Random isotopes in a harmonic fcc lattice: the zero-point energy

Atoms of mass 1 (A) and 2 (B) on an infinite fcc lattice with A atoms at the corners of cubes and B atoms on their faces move in three dimensions. A spring along the unit vector d costs ½K(d·(x_i − x_j))², with K = 1 to first neighbours (6 springs per atom). Independently, with probability 1/2, each A atom has its mass multiplied by 2.
Bound the quantum ground-state energy per atom, e, with ħ = 1.

Bounds and ranges, including those in percent, are rounded outwards (lower ends down, upper ends up). Gaps and other percentages come from the printed bounds.

Let ξ = 1 or 1/2 be the factor on an A atom's inverse mass, so that ξ_k = ⟨ξᵏ⟩ = 3/4, 5/8, 9/16, 17/32. With D the force-constant matrix in mass-weighted coordinates, e = ½ tr √D per atom. This is 2.258052 to 2.258661 if every ξ = 1, and 2.044988 to 2.045396 if every ξ = 1/2. It is jointly concave in the ξ's and, as a trace norm, jointly convex in their square roots. By Jensen's inequality, the uniform crystal with ξ = 3/4 gives e ≤ 2.16079, and that with ξ = 0.7285 ≤ ⟨√ξ⟩² gives e ≥ 2.15119. With Φ the force constants, D has the spectrum of D′ = √Φ M⁻¹ √Φ, which is linear in the ξ's. Raising one ξ lowers D′^(−1/2), and with it the slope of e in any other, so e is also concave in the probability. Two pure domains thus give e ≥ 1/2 × 2.258052 + 1/2 × 2.044988 ≥ 2.15152.

At most μ₀ = 3 modes per atom can have ω > 0. The moments μ_k = tr Dᵏ per atom are sums over closed walks on the atoms. Staying has the matrix weight Σ K ddᵀ/m, and stepping along a spring −K ddᵀ/m. Using one A atom j times brings a factor ξ_j:
μ₁ = 9/2 + 3ξ₁ = 27/4
μ₂ = 21/2 + 3ξ₁ + 12ξ₂ = 81/4
μ₃ = 435/16 + (81/8)ξ₁ + 18ξ₂ + 48ξ₃ = 2337/32
μ₄ = 603/8 + (273/8)ξ₁ + 60ξ₂ + (3/2)ξ₁² + 96ξ₃ + 192ξ₄ = 4725/16

Now 2e sums ω over the modes, and μ_k sums ω²ᵏ. By Hölder's inequality, e ≤ ½√(μ₀μ₁) ≤ 2.2500 and e ≥ ½√(μ₁³/μ₂) ≥ 1.9485. Polynomials that are nonnegative for ω ≥ 0 and have no odd power beyond ω, summed over the modes, do better:
(ω − 1)²(ω − 2)²(ω² + 6ω + 11) = ω⁶ − 12ω⁴ + 75ω² − 108ω + 44 ≥ 0, so 216e ≤ 44μ₀ + 75μ₁ − 12μ₂ + μ₃, or e ≤ 2.1680.
ω(ω − 1.5)²(ω − 2)²(244ω³ + 1708ω² + 4309ω + 4116) = 244ω⁸ − 3194ω⁶ + 16155.25ω⁴ − 47655ω² + 37044ω ≥ 0, so 74088e ≥ 47655μ₁ − 16155.25μ₂ + 3194μ₃ − 244μ₄, or e ≥ 2.1020.

Such polynomials with n double roots need the moments up to μ_2n, and the best roots are Gauss nodes. The moments are exact, from an expansion in the fluctuations of ξ with the listed number of terms.
n | μ_2n/μ_(2n−1) | terms | e ≥ | e ≤ | gap/upper bound | seconds from n − 1 to n
2 | 4.04 | 4848 | 2.111 | 2.165 | 2.5% | 0.01
3 | 4.53 | 27336 | 2.1398 | 2.1555 | 0.73% | 0.05
4 | 4.75 | 125532 | 2.1467 | 2.1533 | 0.31% | 0.3
5 | 4.86 | 541332 | 2.1492 | 2.1526 | 0.16% | 1
6 | 4.92 | 2269740 | 2.15056 | 2.15226 | 0.079% | 7
The moments haven't caught up with the lower bound from uniform crystals, and 2.15152 ≤ e ≤ 2.15226.

The random mixture lies at most 0.035% above two pure domains. At other probabilities, with n = 5 or the domains for the lower bound:
probability | μ₁ | μ₂ | e ≥ | e ≤ | excess over domains
0.1 | 7.35 | 24.45 | 2.23674 (domains) | 2.23785 | at most 0.050%
0.25 | 7.125 | 22.875 | 2.20478 (domains) | 2.20588 | at most 0.050%
0.75 | 6.375 | 17.625 | 2.09825 (domains) | 2.09922 | at most 0.047%
0.9 | 6.15 | 16.05 | 2.06629 (domains) | 2.06719 | at most 0.044%